Bounds on ground-state correlations in the Hubbard model on the two-leg ladder at n = 1

Spin-½ electrons move on an infinite one-dimensional lattice with sites A and B in each cell. Each cell's bonds, with the far end's cell offset in brackets, are of two types:
  α (legs): A–A(1), B–B(1), with t = 1
  β (rungs): A–B, with t = 1.5
Each site has three bonds.

  H = −Σ_bonds t T_ij + Σ_sites (U/2) q_i²,

with T_ij = Σ_σ (c†_iσ c_jσ + h.c.) and q_i = n_i − 1. Here U = 2. There is n = 1 electron per site, and e is the ground-state energy per site. What can be proved about ⟨q(A0)²⟩ and ⟨S(A0)·S(B0)⟩, with S_i the spin at i, and about other local means, in any ground state averaged over the translations and point symmetries of H? Sites are named by position, so B1 is site B of cell 1.

Bounds and proved ranges are rounded outwards (lower ends down, upper ends up). Percentages and ratios come from the printed numbers.

Averaging also over spin rotations and the particle–hole symmetry changes none of the means bounded here. The state's expectation values (moments) have the given density, and obey four more kinds of constraint. Minimizing and maximizing a mean over all symmetric moments that do so is a semidefinite program, whose dual certifies the range.

Positivity: ⟨O†O⟩ ≥ 0 for every O on one bond, and for all linear combinations of the following. Operators are taken from windows: those of radius 0 to 6, counted in bonds, around the site A0 hold 1, 4, 8, 12, 16, 20 and 24 sites. The largest supplies c_i; b_i. That of radius 2 supplies S_i; {n_i, n_i²}; c_i c_i; c†_i c_j; c_i c_j; q_i c_j; S_i c_j; c†_i c_j c_j; S_i S_j; S_i c_l; q_i c_l. Here a pair i, j is a bond; l is two bonds from i; b_iσ = (2n_i,−σ − 1)c_iσ. Adjoints and all spin components are included. Positivity is also imposed for all O on the sites A0 B0 A1 B1. These involve 822 moments and give e ≥ −1.2442.

Energy: a ground state lies below every trial state. Uncorrelated sites, filled at random so as to minimize just the on-site terms, have energy 0. A Hartree–Fock state in a doubled cell (local spins up to 0.21, hardly any net spin) gives e ≤ −1.1731. Matrix-product states of bond dimension 16, 40 and 100 give e ≤ −1.1738, −1.2033 and −1.2110. So the moments' energy is held below −1.2110.

Stationarity: ⟨[H, O]⟩ = 0 for every number-conserving O. A search among O of low degree gave 19 independent equations with no new moments, raising the bound to −1.2423. Examples follow. We write P_ij = c†_i↑ c†_i↓ c_j↓ c_j↑ + h.c., X_ij = Σ_σ (c†_iσ c_jσ + h.c.)(n_i,−σ − ½), Y_ij = Σ_σ (c†_iσ c_jσ + h.c.)(n_i,−σ − n_j,−σ)², S_ij = ½ c†_i σ c_j + h.c. (σ being the Pauli matrices) and R_kij = c†_k↑ c†_k↓ (c_i↓ c_j↑ + c_j↓ c_i↑) + h.c.
O = Σ_σ (n_i,−σ − ½) c†_iσ c_jσ − h.c., with i = B0, j = A0, gives after merging equivalent terms
  −1.5 + 3⟨q(A0)²⟩ − 1.5⟨q(A0) q(B0)⟩ + 6⟨S(A0)·S(B0)⟩ + 3⟨P(A0,B0)⟩ + ⟨Y(A0,B0)⟩ + 2⟨X(A0,B1)⟩ − ⟨q(B0) T(A0,B1)⟩ + 4⟨S(B0)·S(A0,B1)⟩ + 2⟨R(B0,A0,B1)⟩ = 0.
From the best trial state's unrounded means these terms are about −1.500, 1.088, 0.192, −1.161, 0.384, 0.815, 0.132, 0.186, −0.510 and 0.373, with sum −0.001. Without stationarity, the moments found at the lowest and highest ⟨q(A0)²⟩ make it −0.74 and 0.51.
O = Σ_σ (n_i,−σ − ½) c†_iσ c_jσ − h.c., with i = A2, j = A1, gives after merging equivalent terms
  −1 + 2⟨q(A1)²⟩ − ⟨q(A1) q(A2)⟩ + 4⟨S(A1)·S(A2)⟩ + 2⟨P(A1,A2)⟩ + ⟨Y(A1,A2)⟩ + 1.5⟨X(A1,B2)⟩ + ⟨X(A0,A2)⟩ − 0.75⟨q(A2) T(A1,B2)⟩ + 3⟨S(A2)·S(A1,B2)⟩ + 1.5⟨R(A2,A1,B2)⟩ − 0.5⟨q(A2) T(A1,A3)⟩ + 2⟨S(A2)·S(A1,A3)⟩ + ⟨R(A2,A1,A3)⟩ = 0.
From the best trial state's unrounded means these terms are about −1.00000, 0.72508, 0.06011, −0.45832, 0.12022, 0.48968, 0.09888, −0.00433, 0.13986, −0.38226, 0.27972, 0.06293, −0.26062 and 0.12586, with sum −0.00319. Without stationarity, the moments found at the lowest and highest ⟨q(A0)²⟩ make it −0.42 and 0.36.

Stability: the state is a ground state of H − μN for some chemical potential μ, so ⟨O†[H − μN, O]⟩ ≥ 0. This is imposed for linear combinations of one-site operators from the window of radius 2. Particle–hole symmetry allows μ = 0, so they may add or remove particles. For Hermitian O it is the sum rule ⟨[O, [H, O]]⟩ ≥ 0:
  O = q(A0) gives 1.5⟨T(A0,B0)⟩ + 2⟨T(A0,A1)⟩ ≥ 0.

The table has the proved ranges as constraints are added, and then as some are weakened again.
constraints | ⟨q(A0)²⟩ | ⟨S(A0)·S(B0)⟩ | seconds
single bonds and energy | 0.032 to 0.899 | −0.726 to 0.220 | <0.1
positivity and energy | 0.252 to 0.440 | −0.396 to −0.037 | 6
+ stationarity | 0.298 to 0.424 | −0.373 to −0.041 | 6
+ stability | 0.298 to 0.424 | −0.373 to −0.041 | 6
all four, with the mean-field ceiling −1.1731 | 0.276 to 0.463 | −0.450 to 0.008 | 7
no energy ceiling | 0.239 to 0.468 | −0.511 to 0.066 | 7
no energy ceiling and no stability | 0.000 to 1.000 | −0.512 to 0.250 | 5
For ⟨q(A0)²⟩, stationarity narrows the range by 33%. With no ceiling it is 1.8 times as wide, and there stability cuts 77% of the range. For ⟨S(A0)·S(B0)⟩, stationarity narrows the range by 7.5%. With no ceiling it is 1.7 times as wide, and there stability cuts 24% of the range.

With all constraints, the proved ranges are these, beside uncertified values.
mean | bonds apart | proved range | best trial state | mean field
⟨q(A0)²⟩ | 0 | 0.298 to 0.424 | 0.363 | 0.414
⟨T(A0,A1)⟩ | 1 | 0.487 to 1.016 | 0.750 | 0.750
⟨T(A0,B0)⟩ | 1 | 0.735 to 1.407 | 1.099 | 1.117
⟨T(A0,B2)⟩ | 3 | −0.651 to −0.308 | −0.502 | −0.482
⟨S(A0)·S(B0)⟩ | 1 | −0.373 to −0.041 | −0.193 | −0.160
⟨S(A0)·S(A1)⟩ | 1 | −0.230 to −0.009 | −0.115 | −0.096
⟨S(A0)·S(B1)⟩ | 2 | −0.046 to 0.108 | 0.048 | 0.048
⟨S(A0)·S(A2)⟩ | 2 | −0.144 to 0.116 | 0.038 | 0.043
⟨q(A0) q(A1)⟩ | 1 | −0.135 to −0.001 | −0.060 | −0.070
⟨q(A0) q(B0)⟩ | 1 | −0.203 to −0.027 | −0.128 | −0.156
⟨q(A0) q(B1)⟩ | 2 | −0.072 to 0.035 | −0.018 | −0.019
⟨q(A0) q(A2)⟩ | 2 | −0.101 to 0.091 | −0.004 | −0.001
⟨q(A0) q(A3)⟩ | 3 | −0.170 to 0.169 | −0.005 | −0.006
⟨q(A0) q(B2)⟩ | 3 | −0.143 to 0.100 | −0.021 | −0.029
⟨P(A0,A1)⟩ | 1 | 0.009 to 0.133 | 0.060 | 0.070
⟨P(A0,B0)⟩ | 1 | 0.040 to 0.205 | 0.128 | 0.156

The sign of the spin correlation is antiferromagnetic for ⟨S(A0)·S(B0)⟩ and ⟨S(A0)·S(A1)⟩, and left open for ⟨S(A0)·S(B1)⟩ and ⟨S(A0)·S(A2)⟩. The ranges exclude none of the mean-field values. The energy itself is known to 2.6% of the 1.2110 gained over the uncorrelated sites: −1.2423 ≤ e ≤ −1.2110.